Lowest level of an octomino with free and hard walls

· A B C ·
D E F G H

In the union of these 8 unit squares, a particle has the energy ∫|∇ψ|² + ∮αψ², so that ∂ψ/∂n + αψ = 0 on the boundary. Here α = ∞ (hard, ψ = 0) along the right of H and the top of H; and α = 0 (free, or Neumann) on every other wall. Bound the lowest eigenvalue λ, in the continuum. Then bound the probabilities of some well-occupied squares.

Bounds, including those on probabilities, are rounded outwards (lower ones down, upper ones up). Gaps and the probabilities' ranges come from the printed bounds.

Along a straight run of squares, the energy per unit probability is at least the lowest level of an interval with the same length and end coefficients.

direction | runs | length | α at the ends | level ≥
along x | ABC | 3 | 0, 0 | 0
along x | DEFGH | 5 | 0, ∞ | 0.0986
along y | AE, BF, CG | 2 | 0, 0 | 0
along y | D | 1 | 0, 0 | 0
along y | H | 1 | 0, ∞ | 2.4674

No square's two runs are cheaper than A's, so slicing gives only λ ≥ 0.

From above, try a piecewise bilinear ψ with these corner values:

 · 17 15 10  8  ·
20 18 15 10  0  0
20 19 15  9  4  0

Summed over A to H, ∫|∇ψ|² = (40 + 150 + 376 + 16 + 76 + 184 + 376 + 64)/6 = 641/3 and ∫ψ² = (9526 + 5700 + 1936 + 13348 + 10138 + 5494 + 1372 + 64)/36 = 23789/18. So λ ≤ 3846/23789 ≤ 0.1617.

Hersch's method gives each shared edge its own number p, and adds p∫ψ² over that edge to the energy on one side and −p∫ψ² on the other, which changes nothing in total. Each square then separates into intervals with these Robin coefficients at their ends (α at walls), and λ is at least the lowest square's level. The table gives each interval's two coefficients and its ground state, with rounded constants and coordinates measured within the square, and adds up the exact levels, each rounded down.

square | x ends: ground state | y ends: ground state | level ≥
A | (0, 0.14): cos(0.366x) | (−0.04, 0): cosh(0.201(1−y)) | 0.1337 − 0.0406 = 0.0931
B | (−0.14, 0.23): cos(0.237x + 0.53) | (0.03, 0): cos(0.172(1−y)) | 0.0561 + 0.0297 = 0.0858
C | (−0.23, 0): cosh(0.499(1−x)) | (0.38, 0): cos(0.580(1−y)) | −0.2488 + 0.3364 = 0.0876
D | (0, 0.09): cos(0.296x) | (0, 0): 1 | 0.0873
E | (−0.09, 0.16): cos(0.233x + 0.37) | (0, 0.04): cos(0.199y) | 0.0543 + 0.0394 = 0.0937
F | (−0.16, 0.34): cos(0.344x + 0.44) | (0, −0.03): cosh(0.174y) | 0.1184 − 0.0304 = 0.0880
G | (−0.34, 1.69): sin(0.727(1−x) + 0.41) | (0, −0.38): cosh(0.658y) | 0.5286 − 0.4334 = 0.0952
H | (−1.69, ∞): sinh(1.54(1−x)) | (0, ∞): cos(πy/2) | −2.3780 + 2.4674 = 0.0894

Hence λ ≥ 0.0858, set by B. Subdividing tightens this. Each row below uses the optimal p on its grid for the lower bound, and Rayleigh–Ritz with piecewise biquadratic functions for the upper one. Graded parts grow as 1:3:5:… from both ends.

parts per side | numbers p | functions | lower | upper | gap/upper | time
1 | 9 | 42 | 0.0899 | 0.1379 | 35% | 7 ms
2 equal | 50 | 148 | 0.0997 | 0.1315 | 24% | 10 ms
4 graded | 228 | 552 | 0.1105 | 0.1251 | 12% | 30 ms
8 graded | 968 | 2128 | 0.1162 | 0.1226 | 5.2% | 0.1 s
16 graded | 3984 | 8352 | 0.1188 | 0.1215 | 2.2% | 0.4 s

Add a potential ±v where the ground state has probability P. As a trial state it gives λ(±v) ≤ λ ± vP, so with λ ≤ 0.1215, Hersch's lower bounds on λ(+v) and λ(−v) confine P.

place | v | λ(+v) ≥ | λ(−v) ≥ | proved range of P | best trial state
D | 0.2 | 0.1610 | 0.0627 | 19.7% to 29.4% | 24.7%
E | 0.5 | 0.2085 | 0.0119 | 17.4% to 22.0% | 19.8%
A | 0.2 | 0.1532 | 0.0788 | 15.8% to 21.4% | 18.7%
B | 0.5 | 0.1762 | 0.0441 | 10.9% to 15.5% | 13.0%